The third gap of the optical superlattice 6 cos 4x + 5 cos 6x − 6 cos 8x

An atom on the infinite line has H = −d²/dx² + V with V = 6 cos 4x + 5 cos 6x − 6 cos 8x, of period π, in recoil units. Bound the gap between bands 3 and 4.

Bounds are rounded outwards (lower ones down, upper ones up). Percentages, and bounds on the gap for this V, come from the printed numbers.

V is even, so by Floquet theory gap n lies between the levels aₙ and bₙ that grow out of cos nx and sin nx. Here they are a₃ and b₃, of antiperiod π. Subdividing the period proves V ≥ v = −13, against −17 from the amplitudes alone.

a₃ is the second level among cos x, cos 3x, cos 5x, …, where
V cos x = 3 cos 3x + 5.5 cos 5x − 0.5 cos 7x − 3 cos 9x
V cos 3x = 3 cos x + 2.5 cos 3x − 3 cos 5x + 3 cos 7x + 2.5 cos 9x − 3 cos 11x
V cos 5x = 5.5 cos x − 3 cos 3x + 3 cos 9x + 2.5 cos 11x − 3 cos 13x
Twice the mean of f(H − E)g, for f and g up to cos 5x, is the matrix

  [1 − E, 3, 5.5]
  [3, 11.5 − E, −3]
  [5.5, −3, 25 − E]

At E = 12.16 its pivots in Gaussian elimination (exact in sign) are −11.2, 0.146 and −0.257. As two are negative, min–max gives a₃ < 12.16. On the omitted waves H − E ≥ q² + v − E, where q ≥ 7 is the wave number. So the Schur complement is at least the matrix minus Σ uuᵀ/(q² + v − E), with u each wave's column of couplings. For the lower bound take E = 11.73:

omitted | u | denominator
cos 7x | (−0.5, 3, 0) | 49 − 13 − 11.73 = 24.27
cos 9x | (−3, 2.5, 3) | 81 − 13 − 11.73 = 56.27
cos 11x | (0, −3, 2.5) | 121 − 13 − 11.73 = 96.27
cos 13x | (0, 0, −3) | 169 − 13 − 11.73 = 144.27

The entries that change are
(1, 1): −10.73 − 0.25/24.27 − 9/56.27 ≈ −10.9002
(1, 2): 3 + 1.5/24.27 + 7.5/56.27 ≈ 3.1951
(1, 3): 5.5 + 9/56.27 ≈ 5.6599
(2, 2): −0.23 − 9/24.27 − 6.25/56.27 − 9/96.27 ≈ −0.8054
(2, 3): −3 − 7.5/56.27 + 7.5/96.27 ≈ −3.0554
(3, 3): 13.27 − 9/56.27 − 6.25/96.27 − 9/144.27 ≈ 12.9828

The pivots become −10.9, 0.131 and 1.06. As only one is negative, a₃ ≥ 11.73.

b₃ is the second level among sin x, sin 3x, sin 5x, …, where
V sin x = −3 sin 3x + 0.5 sin 5x + 5.5 sin 7x − 3 sin 9x
V sin 3x = −3 sin x − 2.5 sin 3x + 3 sin 5x + 3 sin 7x + 2.5 sin 9x − 3 sin 11x
V sin 5x = 0.5 sin x + 3 sin 3x + 3 sin 9x + 2.5 sin 11x − 3 sin 13x
Up to sin 5x the matrix is

  [1 − E, −3, 0.5]
  [−3, 6.5 − E, 3]
  [0.5, 3, 25 − E]

At E = 7.46 its pivots are −6.46, 0.433 and −0.106. As two are negative, b₃ < 7.46. For the lower bound take E = 7.2:

omitted | u | denominator
sin 7x | (5.5, 3, 0) | 49 − 13 − 7.2 = 28.8
sin 9x | (−3, 2.5, 3) | 81 − 13 − 7.2 = 60.8
sin 11x | (0, −3, 2.5) | 121 − 13 − 7.2 = 100.8
sin 13x | (0, 0, −3) | 169 − 13 − 7.2 = 148.8

The entries that change are
(1, 1): −6.2 − 30.25/28.8 − 9/60.8 ≈ −7.39837
(1, 2): −3 − 16.5/28.8 + 7.5/60.8 ≈ −3.44956
(1, 3): 0.5 + 9/60.8 ≈ 0.64803
(2, 2): −0.7 − 9/28.8 − 6.25/60.8 − 9/100.8 ≈ −1.20458
(2, 3): 3 − 7.5/60.8 + 7.5/100.8 ≈ 2.95105
(3, 3): 17.8 − 9/60.8 − 6.25/100.8 − 9/148.8 ≈ 17.52949

The pivots become −7.40, 0.404 and 0.210. As only one is negative, b₃ ≥ 7.2.

So 4.27 ≤ a₃ − b₃ ≤ 4.96. With other numbers of waves in each sector:

waves | b₃ | a₃ | uncertainty/gap | time
2 | [6.4, 7.9] | [11.38, 12.30] | 53% | 2 ms
3 | [7.20, 7.46] | [11.73, 12.16] | 15% | 2 ms
4 | [7.20, 7.46] | [11.82, 11.97] | 8.9% | 2 ms
5 | [7.231, 7.325] | [11.835, 11.921] | 3.9% | 2 ms
6 | [7.24239, 7.24300] | [11.8448, 11.8471] | 0.063% | 2 ms
7 | [7.24243, 7.24259] | [11.84503, 11.84542] | 0.012% | 2 ms
8 | [7.24243, 7.24259] | [11.845047, 11.845147] | 0.0056% | 2 ms
9 | [7.242440, 7.242462] | [11.845050, 11.845068] | 0.00087% | 3 ms

The gap therefore lies in [4.602588, 4.602628].

Perturbatively, a₃ − b₃ is about twice the amplitude for scattering from wave number −3 to 3. Keeping only forward steps:
−3 → 3: 2.5
Twice that is about 5.00, which is 1.09 times the true value.

Changing one amplitude:

amplitude of cos 8x | a₃ − b₃
6 | [3.65, 3.66]
0 | [4.10, 4.11]
−3 | [4.34, 4.35]
−6 | [4.60, 4.61]
−12 | [5.10, 5.11]
−18 | [5.58, 5.59]